Relaxation rate of a kinetically constrained spin chain

In equilibrium the sites of an infinite chain independently hold 0 or 1, with probabilities 1/2 and 1/2. Site i is redrawn at rate 1 in the surroundings ·11 and at rate 2 in the surroundings ·01 (the dot is site i), and is frozen otherwise. Bound the generator's gap Δ.

All bounds are rounded outwards (lower ones down, upper ones up). The percentage width comes from the printed bounds.

Minus the generator is H = Σhᵢ, where hᵢ = g(1 − average over site i), and the rate g depends on the context, which is written with a dot for that site. A site with 11 on its right is always mobile, so that string can spread to free any site, and only constants are invariant.

On 2 free sites (in parentheses) between fixed ones, the nonzero blocks of H are
(00,01)01 (and 2 more with this spectrum): [[1,−1], [−1,1]], eigenvalues 0, 2
(00,01,10,11)11: [[3,−1,−2,0], [−1,2,0,−1], [−2,0,3,−1], [0,−1,−1,2]]/2, characteristic polynomial x(x − 1)(2x² − 8x + 7), eigenvalues 0, 1, (4 − √2)/2, (4 + √2)/2
(01,11)10: [[1,−1], [−1,1]]/2, eigenvalues 0, 1

On 3 free sites, the slowest blocks of H are
(000,001,100,101)01: [[1,−1,0,0], [−1,2,0,−1], [0,0,1,−1], [0,−1,−1,2]], characteristic polynomial x(x − 2)(x² − 4x + 2), eigenvalues 0, 2 − √2, 2, 2 + √2
(000,001,010,011,100,101,110,111)11: [[3,−1,−2,0,0,0,0,0], [−1,4,0,−1,0,−2,0,0], [−2,0,3,−1,0,0,0,0], [0,−1,−1,3,0,0,0,−1], [0,0,0,0,3,−1,−2,0], [0,−2,0,0,−1,4,0,−1], [0,0,0,0,−2,0,3,−1], [0,0,0,−1,0,−1,−1,3]]/2, characteristic polynomial x(x − 1)(2x² − 8x + 7)(8x⁴ − 64x³ + 172x² − 172x + 41), eigenvalues 0, 0.340, 1, (4 − √2)/2, 1.85, …
(001,011,101,111)10: [[3,−1,−2,0], [−1,2,0,−1], [−2,0,3,−1], [0,−1,−1,2]]/2, characteristic polynomial x(x − 1)(2x² − 8x + 7), eigenvalues 0, 1, (4 − √2)/2, (4 + √2)/2
(010,011,110,111)01: [[2,−2,0,0], [−2,3,0,−1], [0,0,2,−2], [0,−1,−2,3]]/2, characteristic polynomial x(x − 2)(x² − 3x + 1), eigenvalues 0, (3 − √5)/2, 2, (3 + √5)/2
(011,111)00: [[1,−1], [−1,1]]/2, eigenvalues 0, 1

Upper bounds. A test function Σₓe^(ikx)uₓ gives Δ ≤ f/S, its Dirichlet form over its variance, per site. Below, [w] is 1 where the string w occurs and 0 elsewhere. For u = [000000] at k = 0, f sums probability × rate × |change|² over one direction of each move that contributes: 00000(1→0)01 1/256 × 1 × 4; 00000(1→0)11 1/256 × 1/2 × 1; 10000(1→0)01 1/256 × 1 × 1. S is the Fourier sum of the covariances at all distances. The best few distinct bounds from each length of string, with k the best multiple of π/2 or π/3 for each u:
u | mean | covariance at distance 0, 1, … | k | S | f | Δ ≤
[0] | 1/2 | 1/4 | 0 | 1/4 | 3/16 | 3/4
[00] | 1/4 | 3/16, 1/16 | 0 | 5/16 | 11/32 | 11/10
[01] | 1/4 | 3/16, −1/16 | π | 5/16 | 7/32 | 7/10
[010] | 1/8 | 7/64, −1/64, 1/64 | π | 11/64 | 7/64 | 7/11
[110] | 1/8 | 7/64, −1/64, −1/64 | π/3 | 7/64 | 5/64 | 5/7
[0000] | 1/16 | 15/256, 7/256, 3/256, 1/256 | 0 | 37/256 | 11/128 | 22/37
[00000] | 1/32 | 31/1024, 15/1024, 7/1024, 3/1024, … | 0 | 83/1024 | 11/256 | 44/83
[000000] | 1/64 | 63/4096, 31/4096, 15/4096, 7/4096, … | 0 | 177/4096 | 11/512 | 88/177
Optimizing u on 2, 3, 7, 9 sites (2, 4, 64, 256 parameters, 0.4 s) gives Δ ≤ 0.675, 0.280, 0.124, 0.101.

Lower bounds. Let εₘ be the least nonzero level of m consecutive terms with the worst fixed boundary. Terms more than 2 apart commute, so their products are ≥ 0, and ‖h‖ ≤ 2. Squaring the block and adding its translates, as Knabe did, then gives Δ ≥ (mεₘ − 2² × 2)/(m − 2), which no length below makes positive. More flexibly, a semidefinite program makes Σᵢⱼhᵢhⱼ/(m − |i − j|) − γΣhᵢ/m + Y⊗1 − 1⊗Y ≥ 0 on the block, where Y acts on the excited states of m − 1 terms, within each class of strings that they connect. Over all translates Y cancels and only distant products are missing, so H² ≥ γH and Δ ≥ γ.
m | largest matrix | εₘ ≥ | that boundary | unknowns in Y | γ | seconds
3 | 8 | 0.3399 | …11 | 10 | fails (≈ −0.83) | 0.02
4 | 16 | 0.3399 | …11 | 50 | fails (≈ −0.83) | 0.03
5 | 32 | 0.1764 | …01 | 210 | fails (≈ −0.069) | 0.06
6 | 64 | 0.1764 | …01 | 882 | fails (≈ −0.069) | 0.3
7 | 128 | 0.1282 | …01 | 3570 | 0.00282 | 13
8 | 256 | 0.1282 | …01 | – | not run | 0.1
9 | 512 | 0.1018 | …01 | – | not run | 0.4

What mattered at m = 7. Each version of that inequality is limited by a worst block state (uncertified), whose products at distance 0, 1, … add up to about the best γ, in units of its energy. With Y = 0 it has 15, ≈0, 35, ≈0, 35, ≈0, 15% of its energy on successive terms, whereas Y forces equal shares.
version | % of its energy in the leading contexts | products by distance | γ
Y = 0 | ·01: 100 | 2.000, ≈0, −2.629, ≈0, 0.232, ≈0, 0.006 | none
no products beyond distance 2 | ·01: 100 | 2.000, ≈0, −2.415 | none
full | ·11: 56, ·01: 44 | 1.4408, −0.0237, −1.5732, 0.0052, 0.1438, 0.0009, 0.0090 | 0.00282

So 0.00282 ≤ Δ ≤ 0.101, a width of 97% of the upper bound.